Two-electron density-matrix bounds for SnF, (9e, 7o)

The bond length is set to 1.96 Å. H is the Coulomb Hamiltonian of 9 electrons in the 7 natural orbitals of a ²B₂ CASSCF/def2-SVP (core potential on Sn) solution, with 11 inner orbitals (6 a₁, 1 a₂, 2 b₁, 2 b₂) kept full. This finite model is defined by its integrals in double precision, and its lower bounds say nothing about the continuum.

Orbitals (C2v labels; main atomic weights; outer means beyond the valence shells):
1 (a₁): σ on F; F 2s 86%
2 (b₂), 3 (b₁): F 2pπ
4 (a₁): σ; F 2p 82%, Sn 5p 12%
5 (b₂): Sn 5pπ
6 (a₁): partly outer σ
7 (b₁): outer F pπ

The determinant Φ with occupations |2222100⟩ and unpaired spins up lies at −312.7173 hartree. E is H's lowest doublet eigenvalue, in millihartree (mEh) from there, and −E will be called the correlation energy. How closely does each positivity condition bound E, and what does it forbid?

Energy bounds are rounded outwards (lower ones down, upper ones up). The gaps and percentages that follow come from the printed numbers, and are rounded down where marked ≥.

⟨H⟩ is linear in the one- and two-electron density matrices (the moments), so its minimum under conditions that every state obeys is a lower bound, here certified in interval arithmetic. The minimizing moments are called the optimum. With annihilators a, occupations n = a†a and their total N, ⟨B†B⟩ ≥ 0 for any linear combination B of monomials aa (D), a†a† (Q) or a†a (G). For aaa (T1) or a†aa (T2), the three-electron terms cancel in ⟨B†B + BB†⟩ ≥ 0. With S_z = S = 1/2, the sum rules are ⟨X(N↑ − 5)⟩ = ⟨X(N↓ − 4)⟩ = ⟨XS₊⟩ = 0 for X = 1 or a†a. They fix 10 ↑↑, 20 ↑↓ and 6 ↓↓ electron pairs, and 1, 6 and 3 hole pairs. The 503 distinct moments fill blocks of these sizes.
operators | A₁ | A₂ | B₁ | B₂
D, Q, ΔS_z = 0 | 17 | 8 | 12 | 12
D, Q, ΔS_z = ±1 | 5 | 4 | 6 | 6
G, ΔS_z = 0 | 34 | 16 | 24 | 24
G, ΔS_z = ±1 | 17 | 8 | 12 | 12
T1, ΔS_z = ±1/2 | 39 | 36 | 36 | 36
T1, ΔS_z = ±3/2 | 7 | 12 | 8 | 8
T2, ΔS_z = ±1/2 | 138 | 108 | 122 | 122
T2, ΔS_z = ±3/2 | 39 | 36 | 36 | 36

H couples Φ by V = 276 mEh to a function with occupations |2211111⟩ that lies Δ = 2518 above it, so those two alone reach about Δ/2 − √(V² + Δ²/4) = −30. Full CI (124 ²B₂ functions) gives a state Ψ with the leading weights |2222100⟩ 0.978, |2211111⟩ 0.0089, |2220120⟩ 0.0063, |2202102⟩ 0.0043, |2121210⟩ 0.0012, |2112201⟩ 0.00077 and occupations 2.000, 1.998, 1.981, 1.977, 1.002, 0.024, 0.019. Ψ proves E ≤ −59.6114 and is numerically exact, so a lower bound's gap to that is its own slack. Among cheaper upper bounds, CISD (38 functions) gives −58.17, CISDT (87 functions) gives −58.89 and CISDTQ (119 functions) gives −59.5917, with excitations counted by orbital occupations.

In the ladder, Pauli caps each spin orbital at one electron. An eigenvalue is the least value of a condition's mean square over B with coefficients of norm 1, and the last column has those below −10⁻⁵ of the next two conditions, at each optimum.
conditions | E ≥ | gap | gap over −E | seconds | eigenvalues
D | −6831 | 6771.3886 | 11359% | 0.1 | Q −2.3, G −8.3
D+Pauli | −4174 | 4114.3886 | 6902% | 0.09 | Q −1.0, G −5.3
DQ | −281 | 221.3886 | 371% | 0.1 | G −0.53, T1 −0.14
DG | −65.50 | 5.8886 | 9.9% | 0.2 | Q −0.012, T1 −0.0093
DQG | −60.838 | 1.2266 | 2.1% | 0.2 | T1 −0.00037, T2 −0.00055
DQG+T1 | −60.509 | 0.8976 | 1.5% | 0.4 | T2 −0.00034
DQG+T2 | −59.7392 | 0.1278 | 0.21% | 2.5 | –
DQG+T1+T2 | −59.7392 | 0.1278 | 0.21% | 2.7 | –

D alone lets orbital 1 [σ on F] hold 4.31 electrons, and Pauli closes 39% of the D gap.

The D+Pauli optimum violates Q, for example on orbitals 1 [σ on F] and 5 [Sn 5pπ]. For B = a†₁↑a†₅↑, B†B = (1−n₁↑)(1−n₅↑) = 1 − n₁↑ − n₅↑ + n₁↑n₅↑ has the rounded mean 0.000 in Ψ, but −0.952 in that optimum. In all, Q closes 95% of the D+Pauli gap. Imposing this inequality alone gives E ≥ −4105, or 1.8% of the gain from Q. All of Q on these 2 orbitals gives E ≥ −3724, or 12% of that gain.

The DQ optimum violates G, for example on orbitals 3 [F 2pπ], 4 [σ], 6 [partly outer σ] and 7 [outer F pπ]. Take B₁ = a†₇↓a₃↓, B₂ = a†₃↑a₇↑ and B₃ = a†₄↓a₆↓.
rounded mean of | Ψ | DQ
B₁†B₁ = n₃↓(1−n₇↓) = n₃↓ − n₃↓n₇↓ | 0.990 | 0.942
B₂†B₂ = (1−n₃↑)n₇↑ = n₇↑ − n₃↑n₇↑ | 0.009 | 0.058
B₃†B₃ = (1−n₄↓)n₆↓ = n₆↓ − n₄↓n₆↓ | 0.011 | 0.057
B₁†B₂ = a†₃↓a₇↓a†₃↑a₇↑ = a†₃↑a†₃↓a₇↓a₇↑ | −0.066 | −0.236
B₁†B₃ = a†₃↓a₇↓a†₄↓a₆↓ = −a†₃↓a†₄↓a₇↓a₆↓ | 0.040 | 0.233
B₂†B₃ = a†₇↑a₃↑a†₄↓a₆↓ = −a†₄↓a†₇↑a₆↓a₃↑ | −0.006 | 0.000
For B = B₁ + 2B₂ − 2B₃, the last column gives ⟨B†B⟩ = 0.942 + 4×0.058 + 4×0.057 − 4×0.236 − 4×0.233 − 8×0.000 = −0.474, against 0.694 in Ψ. In all, G closes 99.4% of the DQ gap. Imposing this 3×3 block alone gives E ≥ −261, or 9.1% of the gain from G. All of G on these 4 orbitals gives E ≥ −122.0, or 72% of that gain.

The DG optimum violates Q, for example on orbitals 1 [σ on F], 4 [σ] and 6 [partly outer σ]. Take B₁ = a†₆↑a†₆↓, B₂ = a†₄↑a†₄↓ and B₃ = a†₁↑a†₁↓.
rounded mean of | Ψ | DG
B₁†B₁ = (1−n₆↑)(1−n₆↓) = 1 − n₆↑ − n₆↓ + n₆↑n₆↓ | 0.9830 | 0.9832
B₂†B₂ = (1−n₄↑)(1−n₄↓) = 1 − n₄↑ − n₄↓ + n₄↑n₄↓ | 0.0065 | 0.0061
B₃†B₃ = (1−n₁↑)(1−n₁↓) = 1 − n₁↑ − n₁↓ + n₁↑n₁↓ | 0.0001 | 0.0007
B₁†B₂ = a₆↓a₆↑a†₄↑a†₄↓ = a†₄↑a†₄↓a₆↓a₆↑ | −0.0790 | −0.0851
B₁†B₃ = a₆↓a₆↑a†₁↑a†₁↓ = a†₁↑a†₁↓a₆↓a₆↑ | −0.0076 | −0.0294
B₂†B₃ = a₄↓a₄↑a†₁↑a†₁↓ = a†₁↑a†₁↓a₄↓a₄↑ | 0.0007 | −0.0015
For B = B₁ + 6B₂ + 5B₃, the last column gives ⟨B†B⟩ = 0.9832 + 36×0.0061 + 25×0.0007 − 12×0.0851 − 10×0.0294 − 60×0.0015 = −0.1849, against 0.2375 in Ψ. In all, Q closes 79% of the DG gap. Imposing this 3×3 block alone gives E ≥ −64.50, or 21% of the gain from Q. All of Q on these 3 orbitals gives E ≥ −64.34, or 25% of that gain.

The DQG optimum violates T1, for example on orbitals 2 [F 2pπ], 5 [Sn 5pπ] and 6 [partly outer σ]. For B = a₆↓a₅↓a₂↓ (braces are anticommutators), {B†, B} = n₂↓n₅↓n₆↓ + (1−n₂↓)(1−n₅↓)(1−n₆↓) = 1 − n₂↓ − n₅↓ − n₆↓ + n₂↓n₅↓ + n₂↓n₆↓ + n₅↓n₆↓ has the mean 0.00003 in Ψ, but −0.00013 in that optimum. In all, T1 closes 27% of the DQG gap. Imposing this inequality alone gives E ≥ −60.831, or 2.1% of the gain from T1. All of T1 on these 3 orbitals gives E ≥ −60.828, or 3.0% of that gain.

The DQG optimum violates T2, for example on orbitals 3 [F 2pπ], 6 [partly outer σ] and 7 [outer F pπ]. Take B₁ = a†₆↑a₇↑a₃↓ and B₂ = a†₆↓a₇↓a₃↓.
rounded mean of | Ψ | DQG
{B₁†, B₁} = n₃↓(1−n₆↑)n₇↑ + (1−n₃↓)n₆↑(1−n₇↑) = n₆↑ − n₃↓n₆↑ + n₃↓n₇↑ − n₆↑n₇↑ | 0.00615 | 0.00624
{B₂†, B₂} = n₃↓(1−n₆↓)n₇↓ + (1−n₃↓)n₆↓(1−n₇↓) | 0.00059 | 0.00012
{B₁†, B₂} = −[n₃↓ + (1−n₃↓)]a†₆↓a†₇↑a₇↓a₆↑ = −a†₆↓a†₇↑a₇↓a₆↑ | 0.00122 | 0.00162
In the last column the cross term's size exceeds the Cauchy–Schwarz limit √(0.00624×0.00012) = 0.00087. For B = B₁ − 3B₂, ⟨B†B + BB†⟩ = 0.00624 + 9×0.00012 − 6×0.00162 = −0.00240, against 0.00414 in Ψ. In all, T2 closes 90% of the DQG gap. Imposing this 2×2 block alone gives E ≥ −60.828, or 0.9% of the gain from T2. All of T2 on these 3 orbitals gives E ≥ −60.797, or 3.7% of that gain.

The DQG+T1 optimum violates T2, for example on orbitals 1 [σ on F] and 7 [outer F pπ]. For B = a†₁↓a₇↑a₁↑, {B†, B} = n₁↑(1−n₁↓)n₇↑ + (1−n₁↑)n₁↓(1−n₇↑) = n₁↓ − n₁↑n₁↓ + n₁↑n₇↑ − n₁↓n₇↑ has the mean 0.00001 in Ψ, but −0.00004 in that optimum. In all, T2 closes 86% of the DQG+T1 gap. Imposing this inequality alone gives E ≥ −60.501, or 1.0% of the gain from T2. All of T2 on these 2 orbitals gives E ≥ −60.490, or 2.5% of that gain.

The optima's moments, here and above, are uncertified. In this selection, n with no arrow counts both spins, and S is an orbital's spin.
rounded mean of | Ψ | DQG+T1+T2 | DQG+T1 | DQG | DQ
n₁ | 2.000 | 2.000 | 2.000 | 1.999 | 2.000
n₂ | 1.998 | 1.998 | 1.997 | 1.997 | 1.850
n₃ | 1.981 | 1.981 | 1.980 | 1.980 | 1.885
n₄ | 1.977 | 1.977 | 1.976 | 1.976 | 1.885
n₅ | 1.002 | 1.002 | 1.002 | 1.003 | 1.150
n₆ | 0.024 | 0.024 | 0.025 | 0.025 | 0.115
n₇ | 0.019 | 0.019 | 0.020 | 0.020 | 0.115
a†₆↑a†₆↓a₄↓a₄↑ | −0.079 | −0.079 | −0.080 | −0.080 | −0.233
a†₇↑a†₇↓a₃↓a₃↑ | −0.066 | −0.066 | −0.066 | −0.067 | −0.236
a†₆↑a†₆↓a₃↓a₃↑ | −0.011 | −0.011 | −0.010 | −0.008 | −0.004
S₄·S₆ | −0.007 | −0.007 | −0.007 | −0.007 | 0.000
S₃·S₇ | −0.007 | −0.007 | −0.007 | −0.007 | 0.000

So −59.7392 ≤ E ≤ −59.6114. CISD provably holds at least 58.17/60.838 ≥ 95.6% of the correlation energy by DQG, and 58.17/59.7392 ≥ 97.3% by DQG+T1+T2.